Josephson array at offset charge 1/2 on the triangular bilayer: moment bootstrap

On the infinite triangular bilayer (one layer directly above the other), each site has a phase θ and an integer charge n = −i∂/∂θ. A site has 6 in-plane bonds and 1 interlayer bond. With ν = n − 1/2 and θ_ij = θ_i − θ_j,
H = ½ Σ ν_i² + (1/14) Σ_⟨ij⟩ ν_i ν_j − 0.1 Σ_in-plane cos θ_ij − 0.2 Σ_interlayer cos θ_ij.
Bound the ground-state energy per site, e.

Bounds and proved ranges are rounded outwards (lower ends down, upper ends up). Gaps come from the rounded bounds.

A first lower bound is an uncertainty relation. Let C + iS = 0.1 Σ_in-plane exp i(θ − θ_j) + 0.2 exp i(θ − θ_interlayer) around a site, so that C² + S² ≤ 0.64. For A = ν − iS, A†A ≥ 0 reads ν² ≥ C − S². Using 2ν_i ν_j ≥ −ν_i² − ν_j², a site's energy is at least ¼ν² − ½C ≥ ¼C² − ¼C − 0.16, so e ≥ −0.2225. Using instead ν² ≥ 1/4 and C ≤ 0.8 gives −0.3375.

Trial states give the upper bounds −0.0186 from a mean-field product with ⟨n⟩ = 0.50 and |⟨exp iθ⟩| = 0.68; −0.0248 from a product of clusters of 4 sites.

The bootstrap works with the moments of a large periodic lattice's ground state, which stays a ground state when averaged over the space group, complex conjugation, the global phase and (θ, ν) → (−θ, −ν). Let 1 be a neighbour of site 0 across an in-plane bond and 2 be a neighbour across an interlayer bond, and average over the choices. Products are Weyl-ordered. Then
e = ½⟨ν²⟩ + (3/14)⟨ν₀ν₁⟩ + (1/28)⟨ν₀ν₂⟩ − 0.3⟨cos(θ₀ − θ₁)⟩ − 0.1⟨cos(θ₀ − θ₂)⟩.
Minimizing this under constraints that the ground state obeys gives a lower bound. For any operators O, the matrix ⟨O†O′⟩ is positive (positivity), and ⟨[H, O]⟩ = 0 (stationarity). As no O can lower the energy, the matrix G(O, O′) = ½⟨O†[H, O′] + O′†[H, O]⟩ is positive too (stability). For example,
G(ν, ν) = 0.3⟨cos(θ₀ − θ₁)⟩ + 0.1⟨cos(θ₀ − θ₂)⟩
G(exp(iθ), exp(iθ)) = 1/2

The first rung is positivity for the operators 1, ν₀, and ν_j and exp ±iθ_0j for the 7 neighbours j of site 0. Later rungs add stationarity and stability, which grow with the moments in use, and these groups of operators (not counting any that the first rung has):
phases (26 operators): exp iθ within two steps
two-step (78 operators): exp iθ_ik for two-step paths ijk that contain site 0
doubles (14 operators): exp 2iθ_ij on bonds at site 0
kicks (44 operators): exp iθ_i times 1, ν_i, ν_j or exp iθ_ij on the same bonds
currents (28 operators): ν_i exp ±iθ_ij there
integers: ⟨O†N(N − 1)O′⟩ is positive for phase factors O, as N = n₀ or n₀ + n_j is a whole number
Each dual certificate is checked in interval arithmetic. Its residual is controlled by a priori bounds from ⟨ν²⟩ ≤ 2.4, which holds because e is at most the energy of n = 0.

Each row keeps the earlier constraints. Where there was a choice, the first column shows the gap that each candidate would leave, and the best was taken. Gaps to −0.0248 are relative to the best trial state's gain over the state n = 0, which is 3/16 + 0.0248 = 0.2123.
gap if added | added | moments | largest matrix | e ≥ | gap | seconds (other candidates excluded)
– | first rung | 17 | 23 | −0.1264 | 48% | 0.02
phases 48%, two-step 38%, doubles 36%, kicks 28%, currents 28%, integers 45%, stationarity 48%, stability 48% | kicks | 55 | 44 | −0.0839 | 28% | 0.06
phases 26%, two-step 27%, doubles 28%, currents 28%, integers 25%, stationarity 27%, stability 27% | integers | 136 | 44 | −0.0775 | 25% | 0.1
phases 23%, two-step 24%, doubles 25%, currents 22%, stationarity 24%, stability 25% | currents | 140 | 51 | −0.0708 | 22% | 0.2
phases 19%, two-step 16%, doubles 20%, stationarity 22%, stability 22% | two-step | 788 | 129 | −0.0597 | 16% | 2
phases 16%, doubles 16%, stationarity 16%, stability 16% | doubles | 834 | 143 | −0.0589 | 16% | 1
phases 16%, stationarity 16%, stability 16% | stationarity | 834 | 143 | −0.0586 | 16% | 2
phases 16%, stability 16% | phases | 834 | 143 | −0.0586 | 16% | 2
– | stability | 2081 | 143 | −0.0586 | 16% | 18
The last rung has 63 stationarity equations. Its gap is 22% without integers, 22% without currents, 18% without two-step and still 16% without any one of doubles, stationarity, kicks, phases or stability.

Some optimal moments of the first and last rungs follow. They are uncertified, and quantities at an optimum use their unrounded values. Extremizing a moment on the last rung, with the energy held below the best trial state's, proves a range for it. A dash marks a first-rung moment that isn't in e, or a range that wasn't calculated.
moment | first rung | last rung | proved range
⟨ν²⟩ | 0.17 | 0.33 | 0.26 to 0.48
⟨cos(θ₀ − θ₁)⟩ | 0.51 | 0.50 | 0.28 to 0.59
⟨cos(θ₀ − θ₂)⟩ | 0.54 | 0.54 | 0.12 to 0.63
⟨ν₀ν₁⟩ | −0.023 | −0.062 | –
⟨cos(2θ₀ − 2θ₁)⟩ | – | 0.059 | –
In all, −0.0586 ≤ e ≤ −0.0248. Fitted to the last rung's moments, the operator A ≈ ν₀ − 0.17i Σ_in-plane sin θ_0j − 0.32i Σ_interlayer sin θ_0j + 0.068i Σ_in-plane sin 2θ_0j + 0.14i Σ_interlayer sin 2θ_0j has ⟨A†A⟩ = 0.020 before rounding, against 0.33 for its first term alone, so its square is a nearly tight constraint.

With kicks, integers, currents, two-step and doubles added, at other Josephson couplings:
factor | e ≥ | trial state's e | ⟨ν²⟩
1/4 | 0.068 | 0.092 | 0.249 to 0.329
1/2 | 0.032 | 0.060 | 0.24 to 0.39
2 | −0.288 | −0.244 | 0.29 to 0.76
4 | −0.840 | −0.782 | 0.45 to 1.14